Free energy of the spin-½ transverse-field Ising ferromagnet on the deltoidal trihexagonal lattice at T = 4

The infinite deltoidal trihexagonal lattice has sites A to F in each cell (x,y). The bonds are A–B, A–C, A–F(0,−1), B–D(−1,0), B–E, B–E(0,−1), C–D, C–E, C–E(1,−1), D–F, E–F, E–F(−1,0) and their translates, where a bare letter means cell 0. Each site has Pauli matrices X, Y, Z, and H is the sum of −XᵢXⱼ over bonds and −3 Zᵢ over sites. Bound f = −T ln tr e^(−H/T) per site.

Bounds are rounded outwards (lower ones down, upper ones up). Gaps and their scale Δ come from the printed numbers, and Δ is rounded up.

Cover the lattice with copies of a tile of N sites. The product of their Gibbs states gives Nf ≤ −T ln tr e^(−H_tile/T) + ⟨cut bonds⟩ (Gibbs–Bogoliubov). For a lower bound, put bonds related by H's symmetries in one class, and divide each coupling in the tile by the share of its class that the tiles keep. H is then the mean of that tiling's symmetric images, and as f is concave in H, Nf is at least the scaled tile's free energy.

The tile 1 = A, 2 = B, 3 = C, 4 = D, 5 = E, 6 = F has the trace e^(4.65) + e^(3.77) + e^(3.32) + e^(3.14) + e^(2.95) + … ≈ 354.2, and the cut bonds average zero, so f ≤ −3.9132. Scaling 1–2, 1–3, 3–4, 4–6 by 3/2 and 2–5, 3–5, 5–6 by 2 makes the trace e^(5.01) + e^(4.55) + e^(3.60) + e^(3.30) + e^(3.30) + … ≈ 498.0, so f ≥ −4.1405.

Now order the sites by y, then x, then letter. Give each a shield, a few earlier sites, and let h be its bonds to earlier sites plus its field. By strong subadditivity, f is at least the mean over sites of ⟨h⟩ − T[S(site and shield) − S(shield)]. Each term alone is at least −T ln λmax(R), where R is e^(−h/T) traced over the site.
A has the earlier neighbour F(0,−1), and R = 2.658. Its shield then grows by E(1,−1), D(−1,0), E(0,−1).
B has the earlier neighbours A, D(−1,0), E(0,−1), and R has eigenvalues 2.658 (×6), 3.235 (×2). Its shield then grows by F(−1,0).
C has the earlier neighbours A, E(1,−1), and R has eigenvalues 2.589 (×2), 2.869 (×2). Its shield then grows by F(−1,0), B.
D has the earlier neighbour C, and R = 2.658. Its shield then grows by E(1,−1), F(−1,0), B.
E has the earlier neighbours C, B, F(−1,0), and R has eigenvalues 2.658 (×6), 3.235 (×2). Its shield then grows by D.
F has the earlier neighbours E, D, and R has eigenvalues 2.589 (×2), 2.869 (×2). Its shield then grows by E(2,−1), E(1,−1).
So −(2/3) ln(2.658 × 3.235 × 2.869 × 2.658 × 3.235 × 2.869) gives f ≥ −4.28. The Markov entropy decomposition instead minimizes that mean over density matrices that agree wherever their images under H's symmetries overlap, with shields grown to k sites. Its gap to the best tiling's f ≤ −3.9132 is given relative to Δ = 1.23, the most that the best lower bound lets f lie below −T ln 2.
k | unknown averages | f ≥ | gap/Δ | time
1 | 83 | −4.1282 | 17% | 0.4 s
2 | 83 | −4.0540 | 11% | 0.3 s
3 | 259 | −4.0268 | 9.2% | 0.7 s
4 | 1142 | −4.0004 | 7.1% | 6 s

These are some uncertified averages in the density matrices that attain those bounds.
average | k = 1 | k = 2 | k = 4
⟨XX⟩ on A, B | 0.319 | 0.241 | 0.205
⟨XX⟩ on B, E | 0.338 | 0.288 | 0.218
⟨Z⟩ on A | 0.574 | 0.598 | 0.607
⟨Z⟩ on B | 0.564 | 0.578 | 0.597
⟨Z⟩ on E | 0.515 | 0.561 | 0.573
⟨XX⟩ on A, E(1,−1) | 0.722 | 0.164 | 0.105
⟨XX⟩ on A, D(−1,0) | 0.685 | 0.685 | 0.060
⟨XX⟩ on C, B | 0.695 | 0.681 | 0.122
⟨XX⟩ on C, F(−1,0) | 0.695 | 0.681 | 0.095

With translations as the only lattice symmetry, k = 3 gives −4.0739. For comparison, the high-temperature series −T ln 2 − (11/2)T⁻¹ + (143/12)T⁻³ is no bound. It is set beside the bounds on f here.
T | k = 3 ≥ | tiles ≤ | series
16 | −11.439 | −11.405 | −11.431
8 | −6.228 | −6.161 | −6.209
4 | −4.027 | −3.913 | −3.961
2 | −3.370 | −3.218 | −2.647
1 | −3.280 | −3.108 | 5.724